Weighted clusters for the spin-1/2 XY model on the stacked square-hexagon-dodecagon lattice, J = (1, 1, 1, 1), Δ = 0

Spins 1/2 sit on the infinite stacked square-hexagon-dodecagon lattice (identical layers directly above each other). Its 3D cell has twelve sites (A1 to A12), and A10(−1,1,0) is A10 shifted by (−1,1,0) cells. Each cell's 30 bonds form four symmetry classes:
class 1, J₁ = 1: A1–A4, A2–A3, A5–A6, A7–A9, A8–A11, A10–A12 (in a layer, making dimers)
class 2, J₂ = 1: A1–A2, A3–A4, A5–A11, A6–A8, A7–A10, A9–A12 (in a layer, making dimers)
class 3, J₃ = 1: A1–A5, A2–A10(−1,1,0), A3–A8(0,1,0), A4–A9, A6–A7, A11–A12(−1,0,0) (in a layer, making dimers)
class 4, J₄ = 1: A1–A1(0,0,1), A2–A2(0,0,1), A3–A3(0,0,1), A4–A4(0,0,1), A5–A5(0,0,1), A6–A6(0,0,1), A7–A7(0,0,1), A8–A8(0,0,1), A9–A9(0,0,1), A10–A10(0,0,1), A11–A11(0,0,1), A12–A12(0,0,1) (between layers, making chains)
H = Σ J (SˣᵢSˣⱼ + SʸᵢSʸⱼ + Δ SᶻᵢSᶻⱼ) counts each bond once, with Δ = 0 and ħ = 1. Bound the ground-state energy per site, e.

Bounds are rounded outwards (lower ones down, upper ones up). Unless stated otherwise, gaps and percentages come from the printed numbers.

Let t₁, t₂, t₃, t₄ be the means of ⟨SˣSˣ + SʸSʸ⟩ over each class and z₁, z₂, z₃, z₄ those of ⟨SᶻSᶻ⟩ over each class. Then e = 0.5 t₁ + 0.5 t₂ + 0.5 t₃ + t₄. One bond splits by its total Sᶻ, with levels −0.5, 0.5, 0. Term by term, e ≥ −(5/2) × 0.5 = −1.2500.

Any state bounds e from above. These repeat a unit along the given cell vectors, perhaps with commuting or disjoint gates on top, so that interval arithmetic can evaluate them on the infinite lattice.
optimized unit | repeated by | e ≤
24 unentangled spins | (1,0,0) (0,1,0) (0,0,2) | −0.625 + 10⁻⁶
24 spins with 60 commuting gates exp(−iθSᶻSᶻ), one a bond, in local axes | (1,0,0) (0,1,0) (0,0,2) | −0.6626
one 14-site and one 10-site cluster | (1,0,0) (0,1,0) (0,0,2) | −0.6497
one 14-site and one 10-site cluster joined by four 4-site and four 2-site gates | (1,0,0) (0,1,0) (0,0,2) | −0.6610

For Anderson's cluster bound, spread one cell's total couplings, 6 for t₁, 6 for t₂, 6 for t₃, 12 for t₄, 0 for z₁, 0 for z₂, 0 for z₃ and 0 for z₄, over the matching terms in a cluster, to make an operator W. Averaged over its symmetry copies, ⟨W⟩ = 12e in the ground state, so e ≥ λ/12 for its lowest eigenvalue λ. The weights can be tuned, and other terms added with weights that cancel over equivalent places, since neither changes that average. These are five of 38 clusters tried with tuned weights, each the best trade-off of bound and simplicity in its size range, except IV, picked as a weaker contrast:
I, A1 with its five neighbours and two further sites: A1, A4, A5, A2, A1(0,0,1), A1(0,0,−1), A5(0,0,1), A5(0,0,−1)
II, a class-2 bond with its eight neighbours: A1, A2, A3, A4, A5, A10(−1,1,0), A1(0,0,1), A1(0,0,−1), A2(0,0,1), A2(0,0,−1)
III, a class-2 bond with its eight neighbours and two further sites: A1, A2, A3, A4, A5, A10(−1,1,0), A9, A8(0,1,0), A1(0,0,1), A1(0,0,−1), A2(0,0,1), A2(0,0,−1)
IV, a square with eight of its twelve neighbours: A1, A5, A5(0,0,1), A1(0,0,1), A4, A6, A4(0,0,1), A6(0,0,1), A2, A11, A2(0,0,1), A11(0,0,1)
V, a class-2 bond with its eight neighbours and four further sites: A1, A2, A3, A4, A5, A10(−1,1,0), A1(0,0,1), A1(0,0,−1), A2(0,0,1), A2(0,0,−1), A3(0,0,1), A3(0,0,−1), A4(0,0,1), A4(0,0,−1)

The table has certified lower bounds on e, with the number of free weights in brackets. The gap is from a row's best bound to the best trial state's energy, relative to that energy's magnitude, 0.6626.
cluster | sites | bonds by class | equal weights | tuned weights | added pair terms | added four-site terms | gap | seconds
I | 8 | 1+1+3+4 | −0.7688 | −0.7342 (4) | −0.7282 (8) | −0.7281 (41) | 9.9% | 0.9
II | 10 | 2+4+2+4 | −0.7350 | −0.7161 (4) | none free | not run | 8.1% | 0.8
III | 12 | 2+4+4+4 | −0.7288 | −0.7092 (6) | −0.7068 (14) | not run | 6.7% | 2
IV | 12 | 4+4+2+6 | −0.7623 | −0.7283 (4) | none free | not run | 9.9% | 1
V | 14 | 6+6+2+8 | −0.7368 | −0.7044 (10) | −0.7006 (22) | not run | 5.7% | 7
On V, tuned weights close 44% of the gap from −0.7368 and added pair terms 5.1%. The 10 sites of II beat the 12 of IV by 0.0122.

Number the sites of III from 1 to 12. Each row's terms share its weight evenly.
for | terms | equal weight | mean in a ground state of that W | tuned weight
t₁ | 1–4, 2–3 | 6 | −0.276 | 6
t₂ | 1–2 | 1.5 | −0.227 | 8.2
t₂ | 3–4 | 1.5 | −0.254 | −0.9
t₂ | 9–11, 10–12 | 3 | −0.307 | −1.3
t₃ | 1–5, 2–6 | 3 | −0.274 | 3.7
t₃ | 3–8, 4–7 | 3 | −0.340 | 2.3
t₄ | 1–9, 1–10, 2–11, 2–12 | 12 | −0.301 | 12
z₁ | 1–4, 2–3 | 0 | −0.051 | 0
z₂ | 1–2 | 0 | −0.015 | −3.8
z₂ | 3–4 | 0 | −0.037 | 1.6
z₂ | 9–11, 10–12 | 0 | −0.072 | 2.2
z₃ | 1–5, 2–6 | 0 | −0.037 | 2
z₃ | 3–8, 4–7 | 0 | −0.096 | −2
z₄ | 1–9, 1–10, 2–11, 2–12 | 0 | −0.064 | 0
Equal weights let t₂ be −0.307 on 9–11 but −0.227 on the equivalent 1–2. Tuning gives these two terms the weights −0.65 and 8.2, and both means become −0.265 in a mixture of the tuned W's lowest states. For total Sᶻ = 0, 1, 2, 3, 4, W's lowest levels are −8.5099, −8.4377, −8.1853, −7.6366, −6.6419, and no other sector goes below the least of them. With these rounded weights, interval Cholesky factorization proves W ≥ −8.5099, so e ≥ −0.7092.

That optimum still tells apart operators that the lattice makes equivalent. Added terms equalize the sets (a), (b) and (c) in turn, each the best of up to four tried, using three of the eight further free weights.
set | added terms | mean just before its turn | weight
(a) | SˣSˣ + SʸSʸ on 1–7, 2–8 | 0.242 | −1.3
(a) | SˣSˣ + SʸSʸ on 3–6, 4–5 | 0.274 | 1.3
(b) | Sᶻ₁Sᶻ₈, Sᶻ₂Sᶻ₇ | −0.003 | 0.7
(b) | Sᶻ₃Sᶻ₅, Sᶻ₄Sᶻ₆ | −0.022 | −0.7
(c) | Sᶻ₁Sᶻ₆, Sᶻ₂Sᶻ₅ | −0.009 | 0.5
(c) | Sᶻ₃Sᶻ₇, Sᶻ₄Sᶻ₈ | −0.018 | −0.5
The 14 earlier weights are now 6, 7.9, −0.6, −1.3, 4.3, 1.7, 12, 0, −3.2, 0.8, 2.4, 1.8, −1.8, 0. With this rounding, W ≥ −8.4834, so e ≥ −0.7070, a gain of 0.0022. With unrounded weights, the three steps bring 70%, 21% and 9% of the gain. The table's −0.7068 comes from a separate certificate, with all 14 free weights tuned to seven decimals.

The best lower bound is the table's entry for V with added pair terms, whose certificate isn't printed. So −0.7006 ≤ e ≤ −0.6626, which is 0.0376 to 0.0756 below the unentangled state's −0.625. Quantum Monte Carlo on 3072 sites at temperature 1/40 gives an uncertified −0.6692 ± 0.0002, 83% of the way from the lower bound to the upper.
uncertified mean | optimum of cluster V | best trial state | difference × coefficient in e
t₁ | −0.2773 | −0.2651 | 0.0061
t₂ | −0.2701 | −0.2651 | 0.0025
t₃ | −0.2867 | −0.2651 | 0.0108
t₄ | −0.2835 | −0.2651 | 0.0184
z₁ | −0.0396 | −0.0290 | 0.0000
z₂ | −0.0382 | −0.0290 | 0.0000
z₃ | −0.0404 | −0.0290 | 0.0000
z₄ | −0.0406 | −0.0290 | 0.0000
The last column adds up to 0.0378, which differs from cluster V's gap of 0.0380 owing to rounding.

Retuning cluster III, without added terms, at other values of Δ gives these bounds, beside some of its uncertified means:
Δ | e ≥ | z₁ | z₂ | z₃ | z₄
−0.6 | −0.6528 | −0.03 | −0.03 | −0.03 | −0.04
−0.4 | −0.6698 | −0.04 | −0.03 | −0.04 | −0.04
−0.2 | −0.6886 | −0.04 | −0.03 | −0.04 | −0.04
0.2 | −0.7314 | −0.05 | −0.04 | −0.05 | −0.05
0.4 | −0.7553 | −0.05 | −0.05 | −0.05 | −0.05
0.8 | −0.8202 | −0.09 | −0.08 | −0.08 | −0.09
Used as a trial state at another Δ, the original ground state has energy e + (0.5 z₁ + 0.5 z₂ + 0.5 z₃ + z₄)(Δ), which can't be below that row's bound. Since e ≤ −0.6626, Δ = 0.8 gives 0.5 z₁ + 0.5 z₂ + 0.5 z₃ + z₄ ≥ (−0.8202 + 0.6626)/0.8 ≥ −0.197 and Δ = −0.6 gives 0.5 z₁ + 0.5 z₂ + 0.5 z₃ + z₄ ≤ (−0.6528 + 0.6626)/(−0.6) ≤ −0.016.